How densely can fermions fill a Landau level with some angular momenta forbidden?

Two species of fermions, in equal numbers, occupy one Landau level of the infinite plane, with magnetic length 1, and m is a pair's relative angular momentum. We bound the greatest filling ν, in particles per flux quantum, at which (a) no like pair has m = 1, and no unlike pair m = 0 or 1; (b) no like pair has m = 1 or 3, and no unlike pair m = 2 or 3; (c) no like pair has m = 1 or 5, and no unlike pair m = 0, 1, 2 or 3.

Ceilings on ν are rounded up, and ratios come from the printed numbers.

A particle has on average aₘ ≥ 0 partners of relative angular momentum m in its own species, and bₘ ≥ 0 in the other. The guiding centres Rⱼ have three nonnegative structure factors s = ⟨|Σⱼσⱼ exp(ik·Rⱼ)|²⟩/N, averaged over angles. In s₊, σ = 1 and the mean density's peak is removed; in s₋, σ = ±1 by species; and in sₓ, σ flips the species. With [f] = ∫s f exp(−x/2) dx, x = k² and Laguerre's Lₘ(x),

aₘ = ν − 2(−1)ᵐ + ([Lₘ]₊ + [Lₘ]₋)/2, bₘ = ν + ([Lₘ]₊ − [Lₘ]₋)/2, [Lₘ]ₓ = (−1)ᵐ(2 − bₘ).

The last relation holds because swapping a pair's labels is, by the statistics, swapping its positions. Likewise aₘ = 0 for even m. A nonnegative function has a nonnegative moment, and adding amplitudes until only ν is left caps ν. Interval arithmetic proves each inequality for all x ≥ 0.

(a) a₁ = b₀ = b₁ = 0. Halperin's state, with powers 3 (like) and 2 (unlike), reaches ν = 2/5.
W₊ = 0.724L₀ + 0.2215L₁ + 0.0555L₂ − 0.0005L₃ = 1.0005 − 0.331x + 0.054x²/2 + 0.0005x³/6 ≥ 0
W₋ = 0.054L₀ − 0.0015L₁ + 0.0545L₂ − 0.0005L₃ = 0.1065 − 0.106x + 0.053x²/2 + 0.0005x³/6 ≥ 0
Y = 0.001L₀ − 0.001L₁ + 0.001L₂ = 0.001 − 0.001x + 0.001x²/2 ≥ 0

x | 0.5 | 1 | 2 | 4 | 6 | 10 | 15
W₊ | 0.842 | 0.697 | 0.447 | 0.114 | 0.005 | 0.474 | 2.392
W₋ | 0.060 | 0.027 | 0.001 | 0.112 | 0.443 | 1.780 | 4.760
Y | 0.001 | 0.001 | 0.001 | 0.005 | 0.013 | 0.041 | 0.099

So 0 ≤ [W₊]₊ + [W₋]₋ + [Y]ₓ + 0.001a₃ = 1.344 − 2.001ν, and ν ≤ 0.6717.

(b) a₁ = a₃ = b₂ = b₃ = 0. Halperin's state, with powers 5 (like) and 4 (unlike), reaches ν = 2/9.
W₊ = 0.454L₀ + 0.24L₁ + 0.176L₂ + 0.0905L₃ + 0.0395L₄ − 0.0005L₅ = 0.9995 − 1.019x + 0.6795x²/2 − 0.2435x³/6 + 0.037x⁴/24 + 0.0005x⁵/120 ≥ 0
W₋ = 0.452L₀ + 0.248L₁ + 0.149L₂ + 0.0675L₃ + 0.0395L₄ − 0.0005L₅ = 0.9555 − 0.904x + 0.5835x²/2 − 0.2205x³/6 + 0.037x⁴/24 + 0.0005x⁵/120 ≥ 0
Y = 0.002L₀ + 0.001L₂ − 0.001L₃ = 0.002 + 0.001x − 0.002x²/2 + 0.001x³/6 ≥ 0

x | 0.5 | 1 | 2.4 | 2.8 | 4 | 8.7 | 10.1 | 15
W₊ | 0.570 | 0.281 | 0.001 | 0.015 | 0.161 | 0.165 | 0.033 | 6.400
W₋ | 0.572 | 0.308 | 0.010 | 0.0004 | 0.054 | 0.013 | 0.204 | 10.22
Y | 0.002 | 0.002 | 0.001 | 0.001 | 0.001 | 0.045 | 0.082 | 0.355

So 0 ≤ [W₊]₊ + [W₋]₋ + [Y]ₓ + 0.008b₁ + 0.001a₅ = 1.338 − 1.999ν, and ν ≤ 0.6694.

(c) a₁ = a₅ = b₀ = b₁ = b₂ = b₃ = 0. Halperin's state, with powers 7 (like) and 4 (unlike), reaches ν = 2/11.
W₊ = 0.625L₀ + 0.25L₁ + 0.1245L₂ + 0.0005L₃ − 0.0005L₄ − 0.0005L₅ = 0.999 − 0.496x + 0.118x²/2 + 0.0065x³/6 − 0.003x⁴/24 + 0.0005x⁵/120 ≥ 0
W₋ = 0.001L₀ + 0.0005L₂ − 0.0005L₃ + 0.0005L₄ − 0.0005L₅ = 0.001 + 0.001x − 0.003x²/2 + 0.0035x³/6 − 0.002x⁴/24 + 0.0005x⁵/120 ≥ 0
Y = 0.001L₀ ≥ 0

x | 0.5 | 1 | 2.5 | 4 | 7 | 9.5 | 15
W₊ | 0.766 | 0.563 | 0.140 | 0.001 | 0.559 | 1.845 | 7.326
W₋ | 0.001 | 0.001 | 0.0004 | 0.001 | 0.005 | 0.019 | 0.593
Y | 0.001 | 0.001 | 0.001 | 0.001 | 0.001 | 0.001 | 0.001

So 0 ≤ [W₊]₊ + [W₋]₋ + [Y]ₓ + 0.001b₄ = 1.006 − 1.998ν, and ν ≤ 0.5036.

Optimized ceilings on ν follow, first from the pair constraints up to a given m, and last with one group of them left out.

Constraints | (a) | (b) | (c) | Time
m ≤ 1 | 1.0001 | – | – | 0.02 s
m ≤ 3 | 0.6668 | 1.0001 | – | 0.07 s
m ≤ 5 | 0.6510 | 0.6603 | 0.5002 | 0.1 s
m ≤ 7 | 0.6293 | 0.6597 | 0.4793 | 0.1 s
m ≤ 11 | 0.6186 | 0.6444 | 0.4688 | 0.3 s
m ≤ 15 | 0.6156 | 0.6341 | 0.4679 | 0.3 s
m ≤ 19 | 0.6140 | 0.6333 | 0.4679 | 0.4 s
m ≤ 18 without aₘ ≥ 0 | 0.6166 | 0.6399 | 0.4849 | –
m ≤ 19 without bₘ ≥ 0 | 0.6439 | 0.6334 | 0.4791 | –
m ≤ 19 without sₓ ≥ 0 | 0.6244 | 0.6334 | 0.4679 | –

So the greatest filling lies (a) between 2/5 and 0.6140, a ratio of 1.54; (b) between 2/9 and 0.6333, a ratio of 2.85; (c) between 2/11 and 0.4679, a ratio of 2.57. With pair constraints alone, the relaxations' optima begin with these uncertified amplitudes, where 0 means under 0.0005:

m | 0 | 1 | 2 | 3 | 4 | 5 | 6 | 7 | 8 | 9
(a) aₘ | 0 | 0 | 0 | 1.88 | 0 | 0 | 0 | 1.97 | 0 | 1.60
(a) bₘ | 0 | 0 | 3.01 | 0.94 | 0 | 0 | 0 | 0.99 | 0 | 0.80
(b) aₘ | 0 | 0 | 0 | 0 | 0 | 5.08 | 0 | 0.95 | 0 | 0
(b) bₘ | 1.11 | 0.18 | 0 | 0 | 1.66 | 1.54 | 0.60 | 0.61 | 0.46 | 1.31
(c) aₘ | 0 | 0 | 0 | 4.15 | 0 | 0 | 0 | 0 | 0 | 1.74
(c) bₘ | 0 | 0 | 0 | 0 | 0.97 | 0 | 1.14 | 0 | 0 | 0